Temple's inequality for a hindered plane rotor

(a) A plane rotor has H = −d²/dθ² + V with V = −(1/4) cos θ + (1/4) cos 2θ, on 2π-periodic functions and in units of its rotational constant. E₀ is its lowest energy among states odd in θ. Enclose E₀ from the mean and variance of H in simple states, with a proved bound on the next level.
(b) As in (a), with V = −(1/2) cos θ + (1/4) cos 2θ.
(c) As in (a), with V = −2 cos θ + (1/4) cos 2θ.

Bounds are rounded outwards (lower ones down, upper ones up), ρ is rounded down, and energy variances are rounded up. Gaps and percentages come from the rounded numbers as printed.

(a) Writing ψ = f(θ) sin θ turns H into −∇² + V on f, where ∇²f = f″ + 2f′ cot θ, with weight sin²θ, and V gains the constant 1. With c = cos θ ∈ [−1, 1] and the constant 1 included, V = c²/2 − c/4 + 3/4.

Let E₁ be the next level in this sector. Without V, level n is n(n + 2). Since
  V − 23/32 = c²/2 − c/4 + 1/32 = (1/2)(c − 1/4)² ≥ 0
min–max gives E₁ ≥ 3 + 23/32 = 119/32.

If E₁ ≥ ρ, then (H − E₀)(H − ρ) ≥ 0, so a state of mean energy η < ρ and variance σ² gives Temple's bounds η − σ²/(ρ − η) ≤ E₀ ≤ η. Take ρ = 11/3.

For f = 1 + c/8, (H − 1)f = c³/16 + 15c²/32 + 3c/32 − 1/4. Averaging over the normalized measure, ⟨cⁿ⁺²⟩/⟨cⁿ⟩ = (n + 1)/(n + 4) and odd moments vanish, so ⟨c²⟩ = 1/4, ⟨c⁴⟩ = 1/8 and ⟨c⁶⟩ = 5/64. Then
  ‖f‖² = ⟨c²/64 + c/4 + 1⟩ = 1/256 + 1 = 257/256
  (f, (H − 1)f) = ⟨c⁴/128 + 31c³/256 + 123c²/256 + c/16 − 1/4⟩ = 1/1024 + 123/1024 − 1/4 = −33/256
  ‖(H − 1)f‖² = ⟨c⁶/256 + 15c⁵/256 + 237c⁴/1024 + 29c³/512 − 231c²/1024 − 3c/64 + 1/16⟩ = 5/16384 + 237/8192 − 231/4096 + 1/16 = 579/16384
so η = 1 + (−33/256)/(257/256) = 224/257 and σ² = (579/16384)/(257/256) − (33/257)² < 0.0188. Thus E₀ ≥ 224/257 − 0.0188/(11/3 − 224/257) > 0.8648.

So 0.8648 ≤ E₀ ≤ 0.8716, a gap of 0.59% of the height above the bottom of the well (1.15). Numerically (uncertified) E₀ ≈ 0.86824. On the same scale the lower bound misses it by 0.30%, and the upper by 0.29%. With the numerical E₁ ≈ 4.000 for ρ, this state would give about 0.86559 (uncertified).

(b) With c = cos θ ∈ [−1, 1] and the constant 1 included, V = c²/2 − c/2 + 3/4.

Without V, level n is n(n + 2). Since
  V − 5/8 = c²/2 − c/2 + 1/8 = (1/2)(c − 1/2)² ≥ 0
min–max gives E₁ ≥ 3 + 5/8 = 29/8.

Take ρ = 29/8.

For f = 1 + c/6, (H − 1)f = c³/12 + 5c²/12 − c/24 − 1/4. Averaging over the normalized measure, ⟨cⁿ⁺²⟩/⟨cⁿ⟩ = (n + 1)/(n + 4) and odd moments vanish, so ⟨c²⟩ = 1/4, ⟨c⁴⟩ = 1/8 and ⟨c⁶⟩ = 5/64. Then
  ‖f‖² = ⟨c²/36 + c/3 + 1⟩ = 1/144 + 1 = 145/144
  (f, (H − 1)f) = ⟨c⁴/72 + 11c³/72 + 59c²/144 − c/12 − 1/4⟩ = 1/576 + 59/576 − 1/4 = −7/48
  ‖(H − 1)f‖² = ⟨c⁶/144 + 5c⁵/72 + c⁴/6 − 11c³/144 − 119c²/576 + c/48 + 1/16⟩ = 5/9216 + 1/48 − 119/2304 + 1/16 = 33/1024
so η = 1 + (−7/48)/(145/144) = 124/145 and σ² = (33/1024)/(145/144) − (21/145)² < 0.0111. Thus E₀ ≥ 124/145 − 0.0111/(29/8 − 124/145) > 0.8511.

So 0.8511 ≤ E₀ ≤ 0.8552, a gap of 0.33% of the height above the bottom of the well (1.23). Numerically (uncertified) E₀ ≈ 0.85376. On the same scale the lower bound misses it by 0.22%, and the upper by 0.12%. With the numerical E₁ ≈ 4.005 for ρ, this state would give about 0.85165 (uncertified).

(c) With c = cos θ ∈ [−1, 1] and the constant 1 included, V = c²/2 − 2c + 3/4.

Without V, level n is n(n + 2). Since
  V + 3/4 = c²/2 − 2c + 3/2 = (1 − c)(3/2 − c/2) ≥ 0
min–max gives E₁ ≥ 3 − 3/4 = 9/4.

Take ρ = 9/4.

For f = 1 + 3c/5, (H − 1)f = 3c³/10 − 7c²/10 − 7c/20 − 1/4. Averaging over the normalized measure, ⟨cⁿ⁺²⟩/⟨cⁿ⟩ = (n + 1)/(n + 4) and odd moments vanish, so ⟨c²⟩ = 1/4, ⟨c⁴⟩ = 1/8 and ⟨c⁶⟩ = 5/64. Then
  ‖f‖² = ⟨9c²/25 + 6c/5 + 1⟩ = 9/100 + 1 = 109/100
  (f, (H − 1)f) = ⟨9c⁴/50 − 3c³/25 − 91c²/100 − c/2 − 1/4⟩ = 9/400 − 91/400 − 1/4 = −91/200
  ‖(H − 1)f‖² = ⟨9c⁶/100 − 21c⁵/50 + 7c⁴/25 + 17c³/50 + 189c²/400 + 7c/40 + 1/16⟩ = 9/1280 + 7/200 + 189/1600 + 1/16 = 57/256
so η = 1 + (−91/200)/(109/100) = 127/218 and σ² = (57/256)/(109/100) − (91/218)² < 0.0301. Thus E₀ ≥ 127/218 − 0.0301/(9/4 − 127/218) > 0.5645.

So 0.5645 ≤ E₀ ≤ 0.5826, a gap of 0.78% of the height above the bottom of the well (2.33). Numerically (uncertified) E₀ ≈ 0.57921. On the same scale the lower bound misses it by 0.63%, and the upper by 0.15%. With the numerical E₁ ≈ 4.091 for ρ, this state would give about 0.57399 (uncertified).